Two-sided Dirac bounds for a quark with scalar confinement

In the continuum in two dimensions (ħ = c = 1, unit mass), the radial Dirac equations are G′ + κG/r = (1 + S + E − V)F and F′ − κF/r = (1 + S − E + V)G, with V = −0.3/r and S = 0.4√r. The less singular solution is taken at r = 0. Bound the lowest level above −1 for κ = −1/2, κ = −3/2 and κ = 1/2. Errors are relative to E.

Bounds are rounded outwards (lower ones down, upper ones up). Errors come from the printed numbers.

Eliminating F shows that Q = ∫[(G′ + κG/r)²/(1 + S + E − V) + (1 + S − E + V)G²] dr vanishes on an eigenfunction. Its denominator is positive for E > −1, as V ≤ S. Completing the square with any guess y(r) for −F/G gives Q ≥ ∫(1 + y²)(L − E)G² dr, where L = V + ((1 + S)(1 − y²) + y′ − 2κy/r)/(1 + y²). So E ≥ inf L. Since Q falls as E rises, any G with Q < 0 at a trial energy puts a level below it (Talman's minimax). Averages are taken in G². From a simple start, and with coefficients from convex optimization, each step adds the term that does best and can be rounded and proved in interval arithmetic, with near ties going to the shorter formula. A few of the others, picked by rank, are compared with it, using unrounded and uncertified optima. The tables give L at a few radii, the lower bound's error, and the time to round and prove it. Errors are measured from the middle of a validated node count's interval.

Take κ = −1/2.
1. With y = 0.4, L = V + (0.84(1 + S) + 0.4/r)/1.16 ≥ 1.018, tightest at r ≈ 0.46.
2. Adding 1/(2 + r) removes 96% of the error. That gain would be 96% as large with e^(−r) and 42% with r/(0.04 + r²). With y = 0.572 − 0.468/(2 + r), y′ + y/r = 0.572/r − 0.936/(r(2 + r)²) and L ≥ 1.0857, tightest at r ≈ 0.17 and 1.1.
3. Adding r e^(−5r) removes 63% of the error. That gain would be 96% as large with r/(4 + r²) and 20% with e^(−r). With y = 0.579 − 0.4905/(2 + r) + 0.027r e^(−5r), y′ + y/r = 0.579/r − 0.981/(r(2 + r)²) + 0.027(2 − 5r)e^(−5r) and L ≥ 1.08727, tightest at r ≈ 0.29 and 1.3.
4. Adding r/(4 + r²) removes 69% of the error. That gain would be 13% as large with r/√(4 + r²) and 4.0% with e^(−2r). With y = 0.616 − 0.563/(2 + r) + 0.016r e^(−5r) − 0.0617r/(4 + r²), y′ + y/r = 0.616/r − 1.126/(r(2 + r)²) + 0.016(2 − 5r)e^(−5r) − 0.4936/(4 + r²)² and L ≥ 1.08791, tightest at r ≈ 0.31 and 1.8.
A node count gives 1.088191 < E < 1.088192.
step | L(0.06) | L(0.29) | L(0.72) | L(1.4) | L(3) | error | time
1 | 1.542 | 1.035 | 1.032 | 1.099 | 1.241 | 6.5% | 20 ms
2 | 1.0994 | 1.0869 | 1.0868 | 1.0864 | 1.1073 | 0.23% | 0.1 s
3 | 1.08815 | 1.08729 | 1.08829 | 1.08731 | 1.1030 | 0.085% | 0.2 s
4 | 1.08869 | 1.08792 | 1.08811 | 1.08798 | 1.09034 | 0.026% | 0.3 s
G = √r e^(−1.2r) has ⟨V + S⟩ ≈ −0.376766 and ⟨1.2²/(2.0982 + S − V)⟩ ≈ 0.474945, whose sum is below 0.0982, so E ≤ 1.0982 (0.92%). G = r^0.43 e^(−1.09r) has ⟨V + S⟩ ≈ −0.414743 and ⟨(0.07/r + 1.09)²/(2.0914 + S − V)⟩ ≈ 0.506087, whose sum is below 0.0914, so E ≤ 1.0914 (0.29%). The Schrödinger equation gives about 1.252, rest mass included, which these bounds exclude even without the node count.

Take κ = −3/2.
1. With y = 0.26, L = V + (0.9324(1 + S) + 0.78/r)/1.0676 ≥ 1.581, tightest at r ≈ 1.8.
2. Adding 1/(5 + r) removes 98% of the error. That gain would be 96% as large with r e^(−0.1r). With y = 0.577 − 2.269/(5 + r), y′ + 3y/r = 1.731/r − 2.269(15 + 2r)/(r(5 + r)²) and L ≥ 1.627, tightest at r ≈ 1.3 and 3.8.
3. Adding e^(−2r) removes 90% of the error. That gain would be 83% as large with 1/(0.5 + r). With y = 0.574 − 2.25206/(5 + r) − 0.0202e^(−2r), y′ + 3y/r = 1.722/r − 2.25206(15 + 2r)/(r(5 + r)²) + 0.0202(2 − 3/r)e^(−2r) and L ≥ 1.62799, tightest at r ≈ 1.3 and 3.0.
A node count gives 1.628097 < E < 1.628098.
step | L(0.5) | L(1.2) | L(2.1) | L(3.1) | L(5) | error | time
1 | 1.982 | 1.615 | 1.585 | 1.627 | 1.741 | 2.9% | 20 ms
2 | 1.6491 | 1.6271 | 1.6276 | 1.6272 | 1.6281 | 0.067% | 0.1 s
3 | 1.62812 | 1.62800 | 1.62806 | 1.62800 | 1.63014 | 0.0066% | 0.3 s
G = r^(3/2) e^(−0.88r) has ⟨V + S⟩ ≈ 0.408516 and ⟨0.88²/(2.6367 + S − V)⟩ ≈ 0.228095, whose sum is below 0.6367, so E ≤ 1.6367 (0.53%). G = r^(3/2) e^(−1.23√(r² + 4)) has ⟨V + S⟩ ≈ 0.4062427 and ⟨(1.23r/√(4 + r²))²/(2.62909 + S − V)⟩ ≈ 0.2228372, whose sum is below 0.62909, so E ≤ 1.62909 (0.061%).

Take κ = 1/2.
1. With y = −0.4, L = V + (0.84(1 + S) + 0.4/r)/1.16 ≥ 1.01, tightest at r ≈ 0.46.
2. Adding r/(0.5 + r) removes 96% of the error. That gain would be 93% as large with 1/(0.2 + r). With y = −1.73 + 2.16r/(0.5 + r), y′ − y/r = 1.73/r − 8.64r/(1 + 2r)² and L ≥ 1.587, tightest at r ≈ 0.65 and 2.4.
3. Adding e^(−5r) removes 78% of the error. That gain would be 94% as large with r/(0.25 + r²). With y = −1.83 + 2.266r/(0.5 + r) − 0.69e^(−5r), y′ − y/r = 1.83/r − 9.064r/(1 + 2r)² + 0.69(1/r + 5)e^(−5r) and L ≥ 1.6036, tightest at r ≈ 1.0 and 2.5.
A node count gives 1.60819 < E < 1.60820.
step | L(0.2) | L(0.94) | L(1.8) | L(2.9) | L(5) | error | time
1 | 1.08 | 1.05 | 1.14 | 1.23 | 1.38 | 37% | 10 ms
2 | 1.845 | 1.592 | 1.591 | 1.590 | 1.628 | 1.3% | 0.1 s
3 | 1.6045 | 1.6041 | 1.6055 | 1.6045 | 1.6360 | 0.29% | 0.2 s
G = r^(3/2) e^(−0.97r) has ⟨V + S⟩ ≈ 0.362740 and ⟨(2/r − 0.97)²/(2.617 + S − V)⟩ ≈ 0.254220, whose sum is below 0.617, so E ≤ 1.617 (0.55%).

Without the node counts, the best bounds above put E(−3/2) − E(−1/2) between 0.5365 and 0.5412, and E(1/2) − E(−3/2) between −0.026 and −0.010, which fixes the sign of this spin–orbit splitting.